Density-matrix bounds for the nitronium ion (NO₂⁺) as the N–O1 bond stretches, (8e, 8o)

The model geometry is linear, with these bond lengths in Å: each N–O 1.11. From there N–O1 is set to r = 0.9, 1.11, 1.3, 1.6, 1.9, 2.2 and 2.8 Å, the pieces moving rigidly. At each point H is the Coulomb Hamiltonian of 8 electrons in the 8 natural orbitals of a ¹A₁ CASSCF/def2-SVP solution, with 7 inner orbitals (5 a₁, 1 b₁, 1 b₂) kept full. This finite model is defined by its integrals in double precision, and its lower bounds say nothing about the continuum.

Orbitals at 1.11 Å (C2v labels; main atomic weights):
1 (a₁): σ(N–O1); O1 2p 46%, N 2s 36%
2 (a₁): σ(N–O2); O2 2p 48%, N 2p 34%
3 (b₁), 4 (b₂): mixed π; O2 2p 67%, O1 2p 26%
5 (b₁), 6 (b₂): π*(N–O); N 2p 46%, O2 2p 25%
7 (a₁): σ*(N–O); N 2s 46%, O2 2p 25%
8 (a₁): σ*(N–O); N 2p 35%, O1 2p 24%, O1 2s 13%, non-valence 13%

E(r) is H's lowest singlet eigenvalue, in millihartree (mEh) from −203.504 hartree. The correlation energy will mean its depth below the restricted Hartree–Fock solution of H that is reached from Φ, the closed-shell determinant of these orbitals with most weight in that state. How do the lower bounds hold up along this path, and do MP2 or coupled cluster fall below them?

Energy bounds are rounded outwards (lower ones down, upper ones up), and MP2, CCSD and CCSD(T) energies towards E. The bounds' gaps, and the percentages that follow, come from the printed numbers.

⟨H⟩ is linear in the one- and two-electron density matrices (the moments), so its minimum under conditions that every state obeys is a lower bound, here certified in interval arithmetic. The minimizing moments are called the optimum. With annihilators a, occupations n = a†a and their total N, ⟨B†B⟩ ≥ 0 for any linear combination B of monomials aa (D), a†a† (Q) or a†a (G). For aaa (T1) or a†aa (T2), the three-electron terms cancel in ⟨B†B + BB†⟩ ≥ 0. The moments are spin-invariant, and obey the sum rules ⟨X(N − 8)⟩ = ⟨XS_z⟩ = 0 for X = 1 or a†a.

Full CI gives the trial state Ψ (¹A₁), which is numerically exact, so the gaps below are the lower bounds' own slack.
r | natural occupations | weight of Φ | correlation energy | E ≤
0.9 Å | 2.00 1.98 1.96 1.96 0.04 0.04 0.02 0.00 | 0.95 | 139 | 10.139
1.11 Å | 1.99 1.98 1.94 1.94 0.06 0.06 0.02 0.01 | 0.92 | 170 | −170.879
1.3 Å | 1.98 1.97 1.94 1.94 0.06 0.06 0.03 0.02 | 0.91 | 188 | −118.553
1.6 Å | 1.98 1.97 1.93 1.93 0.07 0.07 0.03 0.02 | 0.91 | 201 | −55.576
1.9 Å | 1.98 1.97 1.93 1.93 0.08 0.08 0.03 0.01 | 0.91 | 202 | −54.484
2.2 Å | 1.98 1.97 1.93 1.93 0.08 0.08 0.03 0.01 | 0.91 | 203 | −60.001
2.8 Å | 1.98 1.97 1.93 1.93 0.08 0.08 0.03 0.01 | 0.91 | 203 | −64.349

Lower bounds, with each gap as a share of the correlation energy:
r | DQ | DQG | DQG+T1 | DQG+T1+T2
0.9 Å | −718 (524%) | 2.65 (5.4%) | 6.11 (2.9%) | 9.496 (0.46%)
1.11 Å | −1108 (551%) | −182.45 (6.8%) | −176.94 (3.6%) | −172.066 (0.70%)
1.3 Å | −1158 (553%) | −135.98 (9.3%) | −126.01 (4.0%) | −119.833 (0.68%)
1.6 Å | −1283 (611%) | −75.9 (10%) | −64.08 (4.2%) | −57.088 (0.75%)
1.9 Å | −1252 (593%) | −70.52 (7.9%) | −62.95 (4.2%) | −55.965 (0.73%)
2.2 Å | −1247 (585%) | −75.04 (7.4%) | −68.37 (4.1%) | −61.462 (0.72%)
2.8 Å | −1252 (585%) | −79.14 (7.3%) | −72.67 (4.1%) | −65.795 (0.71%)
mean seconds | 0.09 | 0.2 | 0.3 | 2.0

Next is the DQG optimum, uncertified. An eigenvalue is the least value of a condition's mean square over B with coefficients of norm 1 (– if above −10⁻⁵).
r | DQG gap | largest difference from Ψ's occupations | T1 eigenvalue | T2 eigenvalue | gap closed by T1
0.9 Å | 7.489 | 0.0039 | −0.0046 | −0.0058 | 46%
1.11 Å | 11.571 | 0.0077 | −0.0062 | −0.0086 | 48%
1.3 Å | 17.427 | 0.0097 | −0.0085 | −0.011 | 57%
1.6 Å | 20.324 | 0.011 | −0.0093 | −0.013 | 58%
1.9 Å | 16.036 | 0.012 | −0.0081 | −0.012 | 47%
2.2 Å | 15.039 | 0.012 | −0.0079 | −0.012 | 44%
2.8 Å | 14.791 | 0.011 | −0.0079 | −0.012 | 44%

At 1.11 Å, Ψ has the leading weights |22220000⟩ 0.924, |22111100⟩ 0.021, |22022000⟩ 0.014 (digits are occupations of that point's natural orbitals, in order). The DQG optimum violates T1, for example on orbitals 3, 4 [mixed π] and 5, 6 [π*(N–O)]. Take B₁ = a₅↑a₄↓a₄↑ and B₂ = a₆↓a₄↑a₃↑ (braces are anticommutators).
rounded mean of | Ψ | DQG
{B₁†, B₁} = n₄↑n₄↓n₅↑ + (1−n₄↑)(1−n₄↓)(1−n₅↑) = 1 − n₄↑ − n₄↓ − n₅↑ + n₄↑n₄↓ + n₄↑n₅↑ + n₄↓n₅↑ | 0.0325 | 0.0358
{B₂†, B₂} = n₃↑n₄↑n₆↓ + (1−n₃↑)(1−n₄↑)(1−n₆↓) | 0.0112 | 0.0084
{B₁†, B₂} = −[n₄↑ + (1−n₄↑)]a†₄↓a†₅↑a₆↓a₃↑ = −a†₄↓a†₅↑a₆↓a₃↑ | −0.0177 | −0.0196
In the last column the cross term's size exceeds the Cauchy–Schwarz limit √(0.0358×0.0084) = 0.0173. For B = B₁ + 2B₂, ⟨B†B + BB†⟩ = 0.0358 + 4×0.0084 − 4×0.0196 = −0.0090, against 0.0065 in Ψ. Alone, this 2×2 block gives E ≥ −182.37, closing 0.7% of the gap.

That optimum also violates T2, for example on orbitals 4 [mixed π] and 5, 6 [π*(N–O)]. Take B₁ = a†₅↓a₆↑a₄↓ and B₂ = a†₅↑a₆↑a₄↑.
rounded mean of | Ψ | DQG
{B₁†, B₁} = n₄↓(1−n₅↓)n₆↑ + (1−n₄↓)n₅↓(1−n₆↑) = n₅↓ − n₄↓n₅↓ + n₄↓n₆↑ − n₅↓n₆↑ | 0.0116 | 0.0090
{B₂†, B₂} = n₄↑(1−n₅↑)n₆↑ + (1−n₄↑)n₅↑(1−n₆↑) | 0.0019 | 0.0001
{B₁†, B₂} = −[n₆↑ + (1−n₆↑)]a†₄↓a†₅↑a₅↓a₄↑ = −a†₄↓a†₅↑a₅↓a₄↑ | −0.0027 | −0.0044
In the last column the cross term's size exceeds the Cauchy–Schwarz limit √(0.0090×0.0001) = 0.0009. For B = B₁ + 2B₂, ⟨B†B + BB†⟩ = 0.0090 + 4×0.0001 − 4×0.0044 = −0.0082, against 0.0084 in Ψ. Alone, this 2×2 block gives E ≥ −182.39, closing 0.5% of the gap.

At 1.6 Å, where the DQG gap is largest in mEh, Ψ has the leading weights |22220000⟩ 0.910, |22111100⟩ 0.020, |22022000⟩ 0.017. The DQG optimum violates T1, for example on orbitals 1 [σ(N–O2)], 2 [σ(N–O)], 5 [π*(N–O2)] and 8 [σ*(N–O1)]. Take B₁ = a₈↑a₅↑a₂↓ and B₂ = a₈↑a₅↑a₁↓.
rounded mean of | Ψ | DQG
{B₁†, B₁} = n₂↓n₅↑n₈↑ + (1−n₂↓)(1−n₅↑)(1−n₈↑) = 1 − n₂↓ − n₅↑ − n₈↑ + n₂↓n₅↑ + n₂↓n₈↑ + n₅↑n₈↑ | 0.0063 | 0.0025
{B₂†, B₂} = n₁↓n₅↑n₈↑ + (1−n₁↓)(1−n₅↑)(1−n₈↑) | 0.0054 | 0.0017
{B₁†, B₂} = [n₅↑n₈↑ − (1−n₅↑)(1−n₈↑)]a†₂↓a₁↓ = −(1 − n₅↑ − n₈↑)a†₂↓a₁↓ | 0.0027 | 0.0048
In the last column the cross term's size exceeds the Cauchy–Schwarz limit √(0.0025×0.0017) = 0.0021. For B = B₁ − B₂, ⟨B†B + BB†⟩ = 0.0025 + 0.0017 − 2×0.0048 = −0.0054, against 0.0063 in Ψ. Alone, this 2×2 block gains next to nothing.

That optimum also violates T2, for example on orbitals 4 [π(N–O2)] and 5, 6 [π*(N–O2)]. Take B₁ = a†₅↓a₆↑a₄↓ and B₂ = a†₅↑a₆↑a₄↑.
rounded mean of | Ψ | DQG
{B₁†, B₁} = n₄↓(1−n₅↓)n₆↑ + (1−n₄↓)n₅↓(1−n₆↑) = n₅↓ − n₄↓n₅↓ + n₄↓n₆↑ − n₅↓n₆↑ | 0.0118 | 0.0061
{B₂†, B₂} = n₄↑(1−n₅↑)n₆↑ + (1−n₄↑)n₅↑(1−n₆↑) | 0.0049 | 0.0018
{B₁†, B₂} = −[n₆↑ + (1−n₆↑)]a†₄↓a†₅↑a₅↓a₄↑ = −a†₄↓a†₅↑a₅↓a₄↑ | −0.0032 | −0.0057
In the last column the cross term's size exceeds the Cauchy–Schwarz limit √(0.0061×0.0018) = 0.0033. For B = B₁ + B₂, ⟨B†B + BB†⟩ = 0.0061 + 0.0018 − 2×0.0057 = −0.0035, against 0.0103 in Ψ. Alone, this 2×2 block gains next to nothing.

At 2.8 Å, Ψ has the leading weights |22220000⟩ 0.911, |22111100⟩ 0.021, |22022000⟩ 0.017. The DQG optimum violates T2, for example on orbitals 4 [π(N–O2)] and 5, 6 [π*(N–O2)]. Take B₁ = a†₅↓a₆↑a₄↓ and B₂ = a†₅↑a₆↑a₄↑.
rounded mean of | Ψ | DQG
{B₁†, B₁} = n₄↓(1−n₅↓)n₆↑ + (1−n₄↓)n₅↓(1−n₆↑) = n₅↓ − n₄↓n₅↓ + n₄↓n₆↑ − n₅↓n₆↑ | 0.0135 | 0.0062
{B₂†, B₂} = n₄↑(1−n₅↑)n₆↑ + (1−n₄↑)n₅↑(1−n₆↑) | 0.0060 | 0.0034
{B₁†, B₂} = −[n₆↑ + (1−n₆↑)]a†₄↓a†₅↑a₅↓a₄↑ = −a†₄↓a†₅↑a₅↓a₄↑ | −0.0033 | −0.0063
In the last column the cross term's size exceeds the Cauchy–Schwarz limit √(0.0062×0.0034) = 0.0046. For B = B₁ + B₂, ⟨B†B + BB†⟩ = 0.0062 + 0.0034 − 2×0.0063 = −0.0030, against 0.0129 in Ψ. Alone, this 2×2 block, the better of two tried, gives E ≥ −79.09, closing 0.3% of the gap.

MP2, CCSD (iterated from the CISD amplitudes) and CCSD(T) are floating-point values for the same H, on the restricted Hartree–Fock solution that Φ relaxes to. A value below a lower bound is marked with the first rung that shows it. Unmarked values lie above E.
r | HOMO–LUMO gap (hartree) | MP2 | CCSD | CCSD(T)
0.9 Å | 1.00 | 9.41 < DQG+T1+T2 | 12.8 | 11.03
1.11 Å | 0.84 | −177.2 < DQG+T1 | −167.1 | −169.03
1.3 Å | 0.92 | −117.98 | −114.3 | −116.69
1.6 Å | 0.93 | −63.3 < DQG+T1+T2 | −50.3 | −53.2
1.9 Å | 0.92 | −66.0 < DQG+T1 | −48.7 | −51.9
2.2 Å | 0.92 | −71.9 < DQG+T1 | −54.1 | −57.4
2.8 Å | 0.92 | −76.3 < DQG+T1 | −58.5 | −61.8
MP2 is below this H's exact energy at 0.9 Å, 1.11 Å, 1.6 Å, 1.9 Å, 2.2 Å and 2.8 Å, at 2.8 Å by at least −65.795 − (−76.3) = 10.505 mEh (5.2% of the correlation energy).

One point's lower bound and another's upper bound enclose E(2.8 Å) − E(1.11 Å), which the trial energies put at 106.53.
conditions | at least | at most | width over that
DQG | −79.14 − (−170.879) = 91.739 | −64.349 − (−182.45) = 118.101 | 25%
DQG+T1 | −72.67 − (−170.879) = 98.209 | −64.349 − (−176.94) = 112.591 | 14%
DQG+T1+T2 | −65.795 − (−170.879) = 105.084 | −64.349 − (−172.066) = 107.717 | 2.5%
DQG proves that 1.11 Å is the lowest of these points in this orbital space, whereas DQ cannot rule out 0.9 Å, 1.3 Å, 1.6 Å, 1.9 Å, 2.2 Å or 2.8 Å.